The vorticity at which a superconducting disc nucleates in a uniform field

The linearized Ginzburg–Landau operator H = (−i∇ − A)² acts on the continuum disc r < 1, with ∂ψ/∂r = −2ψ at r = 1. The field is B = 14, so A_φ = 7r. Which angular factor e^(imφ) has the lowest level E, and what is E?

Bounds are rounded outwards (lower ones down, upper ones up). Gaps come from the printed numbers.

The enclosed flux is Φ = 7r² quanta, and sector m has the potential (m − Φ)²/r². Since 0 ≤ Φ ≤ 7, any m < 0 or m > 7 has a higher potential everywhere than the nearer of those two, and can't be lowest. Put x = r² and write the radial function as r^|m| f(x). For f > 0 obeying the boundary conditions, a sector's lowest level lies within the range of Hf/f (Barta). When its numerator and denominator are expanded in x^j(1 − x)^(n − j), with n the larger degree, Hf/f is a weighted mean of the ratios of their coefficients. Numerical solutions suggest separating the sectors at 12.1.

m = 3: Hf = −4x f″ − 16f′ − (42 − 49x)f, with f′(1) = −(5/2)f(1).
  f = 180 − 607x + 1037x² − 1174x³ + 968x⁴ − 591x⁵ + 256x⁶ − 70x⁷ + 9x⁸, f′ = −607 + 2074x − 3522x² + 3872x³ − 2955x⁴ + 1536x⁵ − 490x⁶ + 72x⁷,
  Hf/f = (2152 − 7166x + 11231x² − 8295x³ − 3622x⁴ + 16958x⁵ − 20111x⁶ + 12316x⁷ − 3808x⁸ + 441x⁹)/(180 − 607x + 1037x² − 1174x³ + 968x⁴ − 591x⁵ + 256x⁶ − 70x⁷ + 9x⁸).
The ratios are 2152/180 ≈ 11.96, 12202/1013 ≈ 12.05, 31375/2661 ≈ 11.79, 50442/4209 ≈ 11.98, 52315/4389 ≈ 11.92, 37040/3124 ≈ 11.86, 18158/1515 ≈ 11.99, 5761/483 ≈ 11.93, 1100/92 ≈ 11.96, 96/8 ≈ 12.00, all below 12.1.

m = 0: Hf = −4x f″ − 4f′ + 49x f, with f′(1) = −f(1).
  f = 17 − 52x + 72x² − 55x³ + 23x⁴ − 4x⁵, f′ = −52 + 144x − 165x² + 92x³ − 20x⁴,
  Hf/f = (208 − 319x − 568x² + 2056x³ − 2295x⁴ + 1127x⁵ − 196x⁶)/(17 − 52x + 72x² − 55x³ + 23x⁴ − 4x⁵).
The ratios are 208/17 ≈ 12.24, 929/50 ≈ 18.58, 957/67 ≈ 14.28, 754/53 ≈ 14.23, 395/25 ≈ 15.80, 86/7 ≈ 12.29, 13/1 ≈ 13.00, all above 12.1.

m = 1: Hf = −4x f″ − 8f′ − (14 − 49x)f, with f′(1) = −(3/2)f(1).
  f = 36 − 118x + 187x² − 179x³ + 108x⁴ − 38x⁵ + 6x⁶, f′ = −118 + 374x − 537x² + 432x³ − 190x⁴ + 36x⁵,
  Hf/f = (440 − 1072x + 192x² + 3029x³ − 5723x⁴ + 4816x⁵ − 1946x⁶ + 294x⁷)/(36 − 118x + 187x² − 179x³ + 108x⁴ − 38x⁵ + 6x⁶).
The ratios are 440/36 ≈ 12.22, 2008/134 ≈ 14.99, 3000/235 ≈ 12.77, 3309/246 ≈ 13.45, 2273/162 ≈ 14.03, 901/68 ≈ 13.25, 241/17 ≈ 14.18, 30/2 ≈ 15.00, all above 12.1.

m = 2: Hf = −4x f″ − 12f′ − (28 − 49x)f, with f′(1) = −2f(1).
  f = 20 − 68x + 118x² − 136x³ + 114x⁴ − 70x⁵ + 30x⁶ − 8x⁷ + x⁸, f′ = −68 + 236x − 408x² + 456x³ − 350x⁴ + 180x⁵ − 56x⁶ + 8x⁷,
  Hf/f = (256 − 892x + 1524x² − 1354x³ − 56x⁴ + 1786x⁵ − 2254x⁶ + 1374x⁷ − 420x⁸ + 49x⁹)/(20 − 68x + 118x² − 136x³ + 114x⁴ − 70x⁵ + 30x⁶ − 8x⁷ + x⁸).
The ratios are 256/20 ≈ 12.80, 1412/112 ≈ 12.61, 3604/294 ≈ 12.26, 5842/466 ≈ 12.54, 6128/488 ≈ 12.56, 4352/350 ≈ 12.43, 2142/172 ≈ 12.45, 702/56 ≈ 12.54, 142/11 ≈ 12.91, 13/1 ≈ 13.00, all above 12.1.

m = 4: Hf = −4x f″ − 20f′ − (56 − 49x)f, with f′(1) = −3f(1).
  f = 241 − 822x + 1409x² − 1597x³ + 1317x⁴ − 806x⁵ + 352x⁶ − 98x⁷ + 13x⁸, f′ = −822 + 2818x − 4791x² + 5268x³ − 4030x⁴ + 2112x⁵ − 686x⁶ + 104x⁷,
  Hf/f = (2944 − 9791x + 14966x² − 10103x³ − 6925x⁴ + 25189x⁵ − 29022x⁶ + 17744x⁷ − 5530x⁸ + 637x⁹)/(241 − 822x + 1409x² − 1597x³ + 1317x⁴ − 806x⁵ + 352x⁶ − 98x⁷ + 13x⁸).
The ratios are 2944/241 ≈ 12.22, 16705/1347 ≈ 12.40, 42622/3509 ≈ 12.15, 67807/5494 ≈ 12.34, 69391/5658 ≈ 12.26, 48403/3965 ≈ 12.21, 23234/1885 ≈ 12.33, 7139/586 ≈ 12.18, 1335/108 ≈ 12.36, 109/9 ≈ 12.11, all above 12.1.

m = 5: Hf = −4x f″ − 24f′ − (70 − 49x)f, with f′(1) = −(7/2)f(1).
  f = 65 − 223x + 368x² − 370x³ + 234x⁴ − 86x⁵ + 14x⁶, f′ = −223 + 736x − 1110x² + 936x³ − 430x⁴ + 84x⁵,
  Hf/f = (802 − 1813x − 1167x² + 10236x³ − 17310x⁴ + 13790x⁵ − 5194x⁶ + 686x⁷)/(65 − 223x + 368x² − 370x³ + 234x⁴ − 86x⁵ + 14x⁶).
The ratios are 802/65 ≈ 12.34, 3801/232 ≈ 16.38, 4797/395 ≈ 12.14, 5276/400 ≈ 13.19, 3774/249 ≈ 15.16, 1253/96 ≈ 13.05, 301/21 ≈ 14.33, 30/2 ≈ 15.00, all above 12.1.

m = 6: Hf = −4x f″ − 28f′ − (84 − 49x)f, with f′(1) = −4f(1).
  f = 39 − 134x + 216x² − 207x³ + 122x⁴ − 41x⁵ + 6x⁶, f′ = −134 + 432x − 621x² + 488x³ − 205x⁴ + 36x⁵,
  Hf/f = (476 − 657x − 2354x² + 8452x³ − 11371x⁴ + 7694x⁵ − 2513x⁶ + 294x⁷)/(39 − 134x + 216x² − 207x³ + 122x⁴ − 41x⁵ + 6x⁶).
The ratios are 476/39 ≈ 12.21, 2675/139 ≈ 19.24, 3700/231 ≈ 16.02, 3487/228 ≈ 15.29, 2417/139 ≈ 17.39, 894/52 ≈ 17.19, 190/11 ≈ 17.27, 21/1 ≈ 21.00, all above 12.1.

m = 7: Hf = −4x f″ − 32f′ − (98 − 49x)f, with f′(1) = −(9/2)f(1).
  f = 101 − 357x + 584x² − 562x³ + 330x⁴ − 110x⁵ + 16x⁶, f′ = −357 + 1168x − 1686x² + 1320x³ − 550x⁴ + 96x⁵,
  Hf/f = (1526 − 2113x − 7285x² + 25612x³ − 33478x⁴ + 21958x⁵ − 6958x⁶ + 784x⁷)/(101 − 357x + 584x² − 562x³ + 330x⁴ − 110x⁵ + 16x⁶).
The ratios are 1526/101 ≈ 15.11, 8569/350 ≈ 24.48, 12083/563 ≈ 21.46, 10902/538 ≈ 20.26, 7270/317 ≈ 22.93, 2697/114 ≈ 23.66, 551/23 ≈ 23.96, 46/2 ≈ 23.00, all above 12.1.

So the ground state has m = 3. Polynomials fitted to flatten Hf/f about the numerical energies, checked exactly, for it and for m = 4, which lies about 0.323 higher:
degree | E ≥ | E ≤ | m = 4 level ≥ | ≤ | E's gap/splitting | seconds
3 | −5 | 18 | −9 | 20 | 71 | 0.009
4 | 7.9 | 14.5 | 7.4 | 15.5 | 20 | 0.01
6 | 11.81 | 12.05 | 12.11 | 12.39 | 0.74 | 0.02
8 | 11.9320 | 11.9359 | 12.2544 | 12.2590 | 0.012 | 0.02
11 | 11.9339506 | 11.9339539 | 12.2567347 | 12.2567386 | 1.0e-5 | 0.04
15 | 11.933952259205 | 11.933952259280 | 12.256736683087 | 12.256736683174 | 2.3e-10 | 0.05

The candidate sectors' lowest levels are about 13.889 (m = 0), 13.400 (m = 1), 12.551 (m = 2), 11.934 (m = 3), 12.257 (m = 4), 14.000 (m = 5), 17.436 (m = 6) and 22.717 (m = 7). The commutator bound H ≥ B would claim 14, which is false here: it omits a boundary term.

The lowest sector as B is scaled:
factor | m | lower | upper
0.3 | 0 | 4.1401 | 4.1402
0.55 | 1 | 7.0100 | 7.0101
0.85 | 2 | 10.3874 | 10.3875
1 | 3 | 11.9339 | 11.9340
1.1 | 4 | 12.9788 | 12.9789